Cutting an open chain of 12 sites into fragments: lower bounds in the Hubbard model

The 12 sites have one orbital each, and the 11 bonds are 1–2–…–12. The Hamiltonian is H = −t Σ hᵢⱼ + U Σ nᵢ↑nᵢ↓, where hᵢⱼ = Σσ (c†ᵢσ cⱼσ + h.c.) hops along a bond. Here t = 1 and U = 2, so energies are in units of t.

We bound E₀, the lowest energy of this finite lattice model with 10 electrons, using interacting pieces of at most four sites.

Bounds are rounded outwards (lower ones down, upper ones up, after a tiny safety margin that can shift even round values), unless marked “about”. Gaps and percentages come from the printed numbers.

From above, the best determinant found, which breaks spin symmetry with |n↑ − n↓| up to 0.33, gives −9.918 and a Lanczos vector of spin 0 over 627,264 determinants gives E₀ ≤ −10.691, with a hopping energy of −13.4. For a lower bound, put xᵢ = nᵢ − 1 and qᵢ = xᵢ²/2. Since Σxᵢ = −2, the on-site terms equal 2Σqᵢ − 2, and any multiple μ(Σxᵢ + 2) can be subtracted. If H is cut into pieces, E₀ is at least the sum of their lowest eigenvalues, each taken over all electron numbers N and spins S (Anderson's bound).

Start with the bonds. Each term is shared equally among those of the 11 pieces that contain it. Here μ = −2.4, which leaves a constant of 2.8. Like pieces share a row.

piece | how many | N, S | energy ≥
−h₁₂ + 2q₁ + q₂ + 2.4x₁ + 1.2x₂ | 2 | 1, 1/2 | −2.110
−h₂₃ + q₂ + q₃ + 1.2(x₂ + x₃) | 9 | 1, 1/2 | −1.701

So E₀ ≥ 2.8 − 2×2.110 − 9×1.701 = −16.729. The pieces' ground states disagree: ⟨q₂⟩ is 0.167 in {1, 2} but 0.250 in {2, 3} (the symmetry-averaged trial state has 0.189). Moving a little of a term to the piece where it contributes the higher energy raises the sum.

The next table tunes the shares, then adds a free-electron piece that spans the whole graph (its minimum is −Σ|one-electron levels|), and then lets overlapping pieces trade terms Sᵢ·Sⱼ, xᵢxⱼ and longer hops that cancel in the sum. Each entry has its own tuned μ. A piece that lies inside a larger one is dropped.

pieces | how many | sites in each | equal | tuned | free piece | trades | gap/hopping energy | seconds
bonds | 11 | 2 | −15.570 | −15.390 | −12.784 | −12.784 | 16% | 0.3
stars (a site and its neighbours) | 10 | 3 | −12.467 | −12.082 | −11.836 | −11.441 | 5.6% | 0.5
connected sets of four | 9 | 4 | −11.967 | −11.299 | −11.288 | −11.105 | 3.1% | 0.8

For the connected sets of four, the three steps remove 52%, 1% and 14% of the equal shares' gap. Without the free piece, the tuned bonds do worse than simply dropping U, which gives about −14.11.

Here is a whole certificate on the connected sets of four, with the shares from the column “tuned” rounded. Here μ = −0.85, which leaves a constant of −0.3. Two pieces are left with no terms. Copies are images under the symmetry (1↔12, 2↔11, 3↔10, 4↔9, 5↔8, 6↔7). A piece's slack is its mean in the symmetry-averaged trial state less its bound.

piece | copies | N, S | energy ≥ | slack
−(h₁₂ + h₂₃) − 0.6h₃₄ + 2(q₁ + q₂) + 1.7q₃ + 0.4q₄ + 0.85(x₁ + x₂) + 0.7x₃ + 0.25x₄ | 2 | 3, 1/2 | −2.592 | 0.064
−0.4h₃₄ − 0.7h₄₅ − 0.35h₅₆ + 0.3q₃ + 1.35q₄ + 1.05q₅ + 0.2q₆ + 0.15x₃ + 0.45(x₄ + x₅) + 0.1x₆ | 2 | 4, 0 | −1.463 | 0.127
−0.3h₄₅ − 0.5h₅₆ − 0.35h₆₇ + 0.25q₄ + 0.85q₅ + q₆ + 0.3q₇ + 0.15(x₄ + x₇) + 0.35x₅ + 0.4x₆ | 2 | 3, 1/2 | −1.159 | 0.103
−0.15(h₅₆ + h₇₈) − 0.3h₆₇ + 0.1(q₅ + q₈) + 0.5(q₆ + q₇) + 0.05(x₅ + x₈) + 0.2(x₆ + x₇) | 1 | 4, 0 | −0.607 | 0.054

So E₀ ≥ −0.3 − 2×2.592 − 2×1.463 − 2×1.159 − 0.607 = −11.335. The slacks of all copies add up to 0.642, which is this certificate's gap up to rounding, and 40% of that lies in the piece on {3, 4, 5, 6} and its image. The best entry in the table of all the cuts gives −11.105 ≤ E₀ ≤ −10.691.